Cutting a C₁₉H₁₁ radical with two pentagons and three hexagons into fragments: lower bounds in the extended Hubbard model

The molecule is C₁₉H₁₁, with the SMILES [CH]1C=C2c3cc4ccccc4cc3-c3cccc1c32. Its 19 carbons, numbered in that order, have one π orbital each, and the 23 bonds are 1–2–…–19, 1–18, 3–19, 4–13, 6–11 and 14–19. The Hamiltonian is H = −t Σ hᵢⱼ + U Σ nᵢ↑nᵢ↓ + V Σ (nᵢ − 1)(nⱼ − 1), where hᵢⱼ = Σσ (c†ᵢσ cⱼσ + h.c.) hops along a bond. Here t = 1, U = 3 and V = 0.5 on the bonds, so energies are in units of t.

We bound E₀, the lowest energy of this finite lattice model with 19 π electrons, using interacting pieces of at most six atoms.

Bounds are rounded outwards (lower ones down, upper ones up, after a tiny safety margin that can shift even round values). Gaps and percentages come from the printed numbers.

From above, the best determinant found gives −14.547 and a matrix-product state of bond dimension 200 gives E₀ ≤ −16.248, with a hopping energy of −24.3. For a lower bound, put xᵢ = nᵢ − 1 and qᵢ = xᵢ²/2. Since Σxᵢ = 0, the on-site terms equal 3Σqᵢ, and any multiple μΣxᵢ can be subtracted. If H is cut into pieces, E₀ is at least the sum of their lowest eigenvalues, each taken over all electron numbers N and spins S (Anderson's bound).

Start with the stars (an atom and its neighbours). Each term is shared equally among those of the 19 pieces that contain it. Here μ = 0. Like pieces share a row.

piece | how many | N, S | energy ≥
−(1/2)(h₁₂ + h₂₃) + q₁ + q₂ + (3/4)q₃ + (1/4)(x₁x₂ + x₂x₃) | 6 | 3, 1/2 | −1.0318
−(1/2)(h₁,₁₈ + h₁₇,₁₈ + h₁₈,₁₉) + q₁ + q₁₇ + (3/4)(q₁₈ + q₁₉) + (1/4)(x₁x₁₈ + x₁₇x₁₈ + x₁₈x₁₉) | 3 | 4, 1 | −1.3468
−(1/2)(h₂₃ + h₃₄ + h₃,₁₉) + q₂ + (3/4)(q₃ + q₄ + q₁₉) + (1/4)(x₂x₃ + x₃x₄ + x₃x₁₉) | 4 | 4, 1 | −1.3724
−(1/2)(h₃,₁₉ + h₁₄,₁₉ + h₁₈,₁₉) + (3/4)(q₃ + q₁₄ + q₁₈ + q₁₉) + (1/4)(x₃x₁₉ + x₁₄x₁₉ + x₁₈x₁₉) | 1 | 4, 1 | −1.3972
−(1/2)(h₄₅ + h₅₆) + (3/4)(q₄ + q₆) + q₅ + (1/4)(x₄x₅ + x₅x₆) | 2 | 3, 1/2 | −1.0626
−(1/2)(h₇₈ + h₈₉) + q₇ + q₈ + q₉ + (1/4)(x₇x₈ + x₈x₉) | 3 | 3, 1/2 | −1.0001

So E₀ ≥ −6×1.0318 − 3×1.3468 − 4×1.3724 − 1.3972 − 2×1.0626 − 3×1.0001 = −22.2435. The pieces' ground states disagree: ⟨h₂₃⟩ is 1.05 in {2, 3, 4, 19} but 1.41 in {1, 2, 3} (the trial state has 1.04), and ⟨q₃⟩ is 0.107 in {3, 14, 18, 19} but 0.221 in {2, 3, 4, 19} (the trial state has 0.156). Moving a little of a term to the piece where it contributes the higher energy raises the sum.

The next table tunes the shares, then adds a free-electron piece that spans the whole graph (its minimum is −Σ|one-electron levels|), and then lets overlapping pieces trade terms Sᵢ·Sⱼ, xᵢxⱼ and longer hops that cancel in the sum. Each entry has its own tuned μ.

pieces | how many | atoms in each | equal | tuned | free piece | trades | gap/hopping energy | seconds
bonds | 23 | 2 | −38.33 | −38.28 | −24.44 | −24.44 | 34% | 5.0
stars | 19 | 3–4 | −22.25 | −19.69 | −19.56 | −19.44 | 13% | 5.2
connected triples | 35 | 3 | −25.09 | −23.13 | −20.95 | −20.79 | 19% | 14
pentagons and hexagons | 5 | 5–6 | −20.68 | −20.34 | −19.36 | −19.19 | 12% | 12
connected sets of four | 62 | 4 | −25.17 | −19.45 | −19.32 | −18.49 | 9.2% | 200
bonds with all their neighbours | 23 | 4–6 | −22.10 | −19.10 | −18.99 | −17.61 | 5.6% | 140

For the bonds with all their neighbours, the three steps remove 51%, 2% and 24% of the equal shares' gap. The connected sets of four end above the pentagons and hexagons, although the latter have up to six atoms.

Here is a whole certificate on the pentagons and hexagons, with the shares from the column “free piece” rounded. Here μ = −0.1. A piece's slack is its mean in the trial state less its bound.

piece | copies | N, S | energy ≥ | slack
−0.8h₁₂ − 0.6h₁,₁₈ − 0.7h₂₃ − 0.4h₃,₁₉ − 0.5h₁₈,₁₉ + 3(q₁ + q₂) + 1.9q₃ + 1.4q₁₈ + 1.1q₁₉ + 0.1x₁₈ + 0.5(x₁x₂ + x₁x₁₈ + x₂x₃) + 0.3x₃x₁₉ − 0.3x₁₈x₁₉ | 1 | 5, 1/2 | −1.944 | 0.418
−0.3(h₃₄ + h₃,₁₉ + h₁₃,₁₄) − 0.4(h₄,₁₃ + h₁₄,₁₉) + 1.1q₃ + 1.8q₄ + 1.3q₁₃ + 1.5q₁₄ + 0.8q₁₉ − 0.1x₁₃ + 0.5(x₃x₄ + x₁₃x₁₄) + 0.2x₃x₁₉ | 1 | 5, 1/2 | −1.068 | 0.642
−0.5(h₄₅ + h₅₆ + h₁₁,₁₂) − 0.1h₄,₁₃ − 0.2h₆,₁₁ − 0.6h₁₂,₁₃ + 1.2q₄ + 3(q₅ + q₁₂) + 1.1(q₆ + q₁₁) + 1.7q₁₃ + 0.1(x₅ + x₁₂ + x₁₃) + 0.5(x₄x₅ + x₄x₁₃ + x₅x₆ + x₁₁x₁₂ + x₁₂x₁₃) + 0.1x₆x₁₁ | 1 | 6, 0 | −1.684 | 0.548
−0.6(h₆₇ + h₁₀,₁₁) − 0.3h₆,₁₁ − (h₇₈ + h₈₉) − 0.9h₉,₁₀ + 1.9(q₆ + q₁₁) + 3(q₇ + q₈ + q₉ + q₁₀) + 0.1(x₆ + x₇ + x₈ + x₉ + x₁₀ + x₁₁) + 0.5(x₆x₇ + x₇x₈ + x₈x₉ + x₉x₁₀ + x₁₀x₁₁) + 0.4x₆x₁₁ | 1 | 6, 0 | −3.269 | 0.372
−0.6h₁₄,₁₅ − 0.2h₁₄,₁₉ − h₁₅,₁₆ − 0.9h₁₆,₁₇ − 0.7h₁₇,₁₈ − 0.1h₁₈,₁₉ + 1.5q₁₄ + 3(q₁₅ + q₁₆ + q₁₇) + 1.6q₁₈ + 1.1q₁₉ + 0.1(x₁₅ + x₁₇) + 0.5(x₁₄x₁₅ + x₁₄x₁₉ + x₁₅x₁₆ + x₁₆x₁₇ + x₁₇x₁₈) + 0.8x₁₈x₁₉ | 1 | 6, 0 | −2.671 | 0.320
−0.2h₁₂ − 0.4(h₁,₁₈ + h₆₇ + h₁₀,₁₁ + h₁₂,₁₃ + h₁₄,₁₅ + h₁₄,₁₉ + h₁₈,₁₉) − 0.3(h₂₃ + h₃,₁₉ + h₁₇,₁₈) − 0.7(h₃₄ + h₁₃,₁₄) − 0.5(h₄₅ + h₄,₁₃ + h₅₆ + h₆,₁₁ + h₁₁,₁₂) − 0.1(h₉,₁₀ + h₁₆,₁₇) + 0.1(x₁ + x₂ + x₃ + x₄ + x₁₃ + x₁₄ + x₁₆ + x₁₉) | 1 | free | −8.934 | 1.021

So E₀ ≥ −1.944 − 1.068 − 1.684 − 3.269 − 2.671 − 8.934 = −19.570. The slacks add up to 3.321, which is this certificate's gap up to rounding, and 31% of that lies in the free piece. The best entry in the table of all the cuts gives −17.61 ≤ E₀ ≤ −16.248.